A sum of squares for two coupled anharmonic coordinates

(a) A particle in two dimensions has H = −∇² + V with V = x⁴ + 4x²y² + y⁴/4 + 9y² (ħ²/2m = 1). E₀ is its lowest energy. Enclose E₀ between a sum of squares and a Gaussian.
(b) As in (a), with V = x⁴ + 4x²y² + y⁴ + 9y².
(c) As in (a), with V = x⁴ + 4x²y² + 4y⁴ + 9y².

Bounds are rounded outwards (lower ones down, upper ones up). Gaps and percentages come from the rounded numbers as printed.

(a) For any real vector field W, H = ΣAᵢ†Aᵢ + U with Aᵢ = ∂ᵢ + Wᵢ and U = V + div W − |W|². So E₀ ≥ min U.

W = (x, y) has div W = 2 and |W|² = x² + y², so
  U = x⁴ + 4x²y² + y⁴/4 − x² + 8y² + 2
    = (x² − 1/2)² + y⁴/4 + 4x²y² + 8y² + 7/4
and E₀ ≥ 7/4 = 1.75.

W = (11x/10, 31y/10) has div W = 21/5 and |W|² = 121x²/100 + 961y²/100, so
  U = x⁴ + 4x²y² + y⁴/4 − 121x²/100 − 61y²/100 + 21/5
    = (x² + 2y²/5 − 121/200)² + (9/100)(y² − 7/10)² + 16x²y²/5 + 30319/8000
and E₀ ≥ 30319/8000 > 3.789.

Upper bound. Let ψ² be Gaussian with variances (α, β) and mean 0, so that its kinetic energy is 1/(4α) + 1/(4β). Here ⟨V⟩ = 3α² + 4αβ + 3β²/4 + 9β. With α = 1/3 and β = 1/6, E₀ ≤ (3/4 + 3/2) + (1/3 + 2/9 + 1/48 + 3/2) = 623/144 < 4.327.

So 3.789 ≤ E₀ ≤ 4.327, a gap of 13% of the zero-point energy. Numerically (uncertified) E₀ ≈ 4.2921. On the same scale the lower bounds 1.750 and 3.789 miss it by 59% and 12%, and the upper by 0.81%.

(b) W = (x, y) has div W = 2 and |W|² = x² + y², so
  U = x⁴ + 4x²y² + y⁴ − x² + 8y² + 2
    = (x² − 1/2)² + y⁴ + 4x²y² + 8y² + 7/4
and E₀ ≥ 7/4 = 1.75.

W = (5x/4, 13y/4) has div W = 9/2 and |W|² = 25x²/16 + 169y²/16, so
  U = x⁴ + 4x²y² + y⁴ − 25x²/16 − 25y²/16 + 9/2
    = (x² + 7y²/8 − 25/32)² + (15/64)(y² − 5/12)² + 9x²y²/4 + 739/192
and E₀ ≥ 739/192 > 3.84.

Upper bound. Here ⟨V⟩ = 3α² + 4αβ + 3β² + 9β. With α = 1/3 and β = 1/6, E₀ ≤ (3/4 + 3/2) + (1/3 + 2/9 + 1/12 + 3/2) = 79/18 < 4.39.

So 3.84 ≤ E₀ ≤ 4.39, a gap of 13% of the zero-point energy. Numerically (uncertified) E₀ ≈ 4.344. On the same scale the lower bounds 1.75 and 3.84 miss it by 60% and 12%, and the upper by 1.1%.

(c) W = (x, y) has div W = 2 and |W|² = x² + y², so
  U = x⁴ + 4x²y² + 4y⁴ − x² + 8y² + 2
    = (x² − 1/2)² + 4y⁴ + 4x²y² + 8y² + 7/4
and E₀ ≥ 7/4 = 1.75.

W = (5x/4, 7y/2) has div W = 19/4 and |W|² = 25x²/16 + 49y²/4, so
  U = x⁴ + 4x²y² + 4y⁴ − 25x²/16 − 13y²/4 + 19/4
    = (x² + 7y²/4 − 25/32)² + (15/16)(y² − 11/40)² + x²y²/2 + 651/160
and E₀ ≥ 651/160 > 4.068.

Upper bound. Here ⟨V⟩ = 3α² + 4αβ + 12β² + 9β. With α = 1/3 and β = 1/8, E₀ ≤ (3/4 + 2) + (1/3 + 1/6 + 3/16 + 9/8) = 73/16 < 4.563.

So 4.068 ≤ E₀ ≤ 4.563, a gap of 11% of the zero-point energy. Numerically (uncertified) E₀ ≈ 4.5237. On the same scale the lower bounds 1.750 and 4.068 miss it by 61% and 10%, and the upper by 0.87%.